Weighted Anderson clusters for a spin-(1, ½) Heisenberg strip with two sites, one pentagon and one hexagon per cell

Each cell n ∈ ℤ has spins aₙ and bₙ of lengths 1 and ½ (ħ = 1), and

H = Σₙ [aₙ·bₙ + bₙ·aₙ₊₁ + aₙ·aₙ₊₂].

Bound the ground-state energy per cell, e, by sharing each coupling among its copies in a finite cluster, equally and then optimally.

Gaps come from the printed, rounded bounds.

If the translates of K add up to H, then e is at least K's lowest level. All bounds are verified and rounded outwards. On the consecutive sites a₁, b₁, a₂, b₂, a₃ (written a₁…a₃), equal shares give

K = (1/2) (a₁·b₁ + a₂·b₂ + b₁·a₂ + b₂·a₃) + a₁·a₃.

For total spin 0, with a₁ + b₁ and a₁ + b₁ + a₂ of lengths (½, ½), (3/2, ½), (½, 3/2) or (3/2, 3/2), the matrix is [[−2/9, 11√2/18, 11√2/18, √10/9], [11√2/18, −67/36, −1/9, 7√5/18], [11√2/18, −1/9, −67/36, 7√5/18], [√10/9, 7√5/18, 7√5/18, −19/18]]. The sectors of K begin at −3.0822 for total spin 0 (4 multiplets), −2.625 for 1 (9), −1.763 for 2 (8), −0.343 for 3 (4) and 2 for 4 (1). The lowest is a root of 8λ³ + 26λ² − 3λ − 22. So e ≥ −3.083.

The lowest multiplet has ⟨a₁·b₁⟩ = −0.16 and ⟨a₂·b₂⟩ = −0.96; ⟨b₁·a₂⟩ = −0.96 and ⟨b₂·a₃⟩ = −0.16. To first order, moving part of a positive coupling to a copy with a higher mean raises the level. Optimizing and rounding gives

K = 0.65 a₁·b₁ + 0.35 a₂·b₂ + 0.35 b₁·a₂ + 0.65 b₂·a₃ + a₁·a₃.

For total spin 0, with a₁ + b₁ and a₁ + b₁ + a₂ of lengths (½, ½), (3/2, ½), (½, 3/2) or (3/2, 3/2), the matrix is [[−28/45, 101√2/180, 101√2/180, √10/9], [101√2/180, −643/360, −1/9, 61√5/180], [101√2/180, −1/9, −643/360, 61√5/180], [√10/9, 61√5/180, 61√5/180, −29/36]]. The sectors of K begin at −2.861 for total spin 0, −2.815 for 1, −2.001 for 2, −0.469 for 3 and 2 for 4. The lowest is a root of 800λ³ + 2660λ² + 543λ − 1486. So e ≥ −2.861. This cluster's −2.839 in the table below uses the shares before rounding.

Matrix-product states of bond dimension χ give e ≤ −1.920 (χ = 2), −2.137 (χ = 4), −2.178 (χ = 8), −2.202 (χ = 16), −2.212 (χ = 32) and −2.215 (χ = 48). For 8 of the 12 clusters tried, picked by their results, the table has the lower bound with equal shares, that level's total spin, and the bound with optimized shares. A gap is the distance to −2.215 as a fraction of |e| ≈ 2.215.

cluster | spins | states | equal shares | total spin | gap | optimized | gap | time
a₁…a₃ | 5 | 108 | −3.083 | 0 | 39% | −2.839 | 28% | 0.02 s
a₁…b₃ | 6 | 216 | −2.979 | ½ | 34% | −2.808 | 27% | 0.05 s
a₁…a₄ | 7 | 648 | −2.742 | ½ | 24% | −2.694 | 22% | 0.04 s
a₁…b₄ | 8 | 1296 | −2.739 | 0 | 24% | −2.690 | 21% | 0.2 s
b₁…b₅ | 9 | 2592 | −2.713 | ½ | 22% | −2.678 | 21% | 0.1 s
a₁…a₅ | 9 | 3888 | −2.511 | 0 | 13% | −2.438 | 10% | 0.2 s
a₁…b₅ | 10 | 7776 | −2.563 | ½ | 16% | −2.438 | 10% | 0.7 s
b₁…b₆ | 11 | 15552 | −2.605 | 0 | 18% | −2.438 | 10% | 1 s

So −2.438 ≤ e ≤ −2.215. The lower bound comes from the row a₁…a₅, by a separate certificate that is not printed. The cluster b₁…b₅, which cuts a₁·b₁, a₀·a₂, a₁·a₃ on the left and b₅·a₆, a₄·a₆, a₅·a₇ on the right, leaves an optimized gap of 0.463, which is 2.1 times the 0.223 of a₁…a₅, which cuts b₀·a₁, a₋₁·a₁, a₀·a₂ on the left and a₅·b₅, a₄·a₆, a₅·a₇ on the right. On b₁…b₅ optimizing gains 0.035. With the rest kept equal, reweighting aₙ·bₙ alone recovers 17% of the unrounded gain; bₙ·aₙ₊₁ alone, 17%; aₙ·aₙ₊₂ alone, under 0.1% (separate gains need not add up).

On a₁…a₅, the rounded shares below, listed from left to right, prove e ≥ −2.439. This cluster's −2.438 in the table above uses the shares before rounding. At the optimum, some state of the lowest level gives all copies of a term one mean. The means are uncertified.

term | copies' means at equal shares | new shares | common mean at the optimum | trial state
aₙ·bₙ | −0.91, −0.91, −0.12, −0.23 | 0.15, 0.24, 0.47, 0.14 | −0.550 | −0.518
bₙ·aₙ₊₁ | −0.23, −0.12, −0.91, −0.91 | 0.14, 0.47, 0.24, 0.15 | −0.550 | −0.518
aₙ·aₙ₊₂ | −1.41, −1.46, −1.41 | 0.43, 0.14, 0.43 | −1.339 | −1.180

Periodic rings have the uncertified energies per cell −2.2468 for 5 cells (inside [−2.438, −2.215]) and −2.0011 for 6 (above).

With coupling J on aₙ·aₙ₊₂, the cluster a₁…a₃ has these rounded best shares. The upper bounds use χ ≤ 16.

J | equal-share bound | shares of aₙ·bₙ | bₙ·aₙ₊₁ | e ≥ | e ≤
0.25 | −1.633 | 0.5, 0.5 | 0.5, 0.5 | −1.633 | −1.460
0.5 | −2.110 | 0.58, 0.42 | 0.42, 0.58 | −2.004 | −1.663
1.5 | −4.066 | 0.7, 0.3 | 0.3, 0.7 | −3.752 | −2.813
2 | −5.056 | 0.75, 0.25 | 0.25, 0.75 | −4.647 | −3.449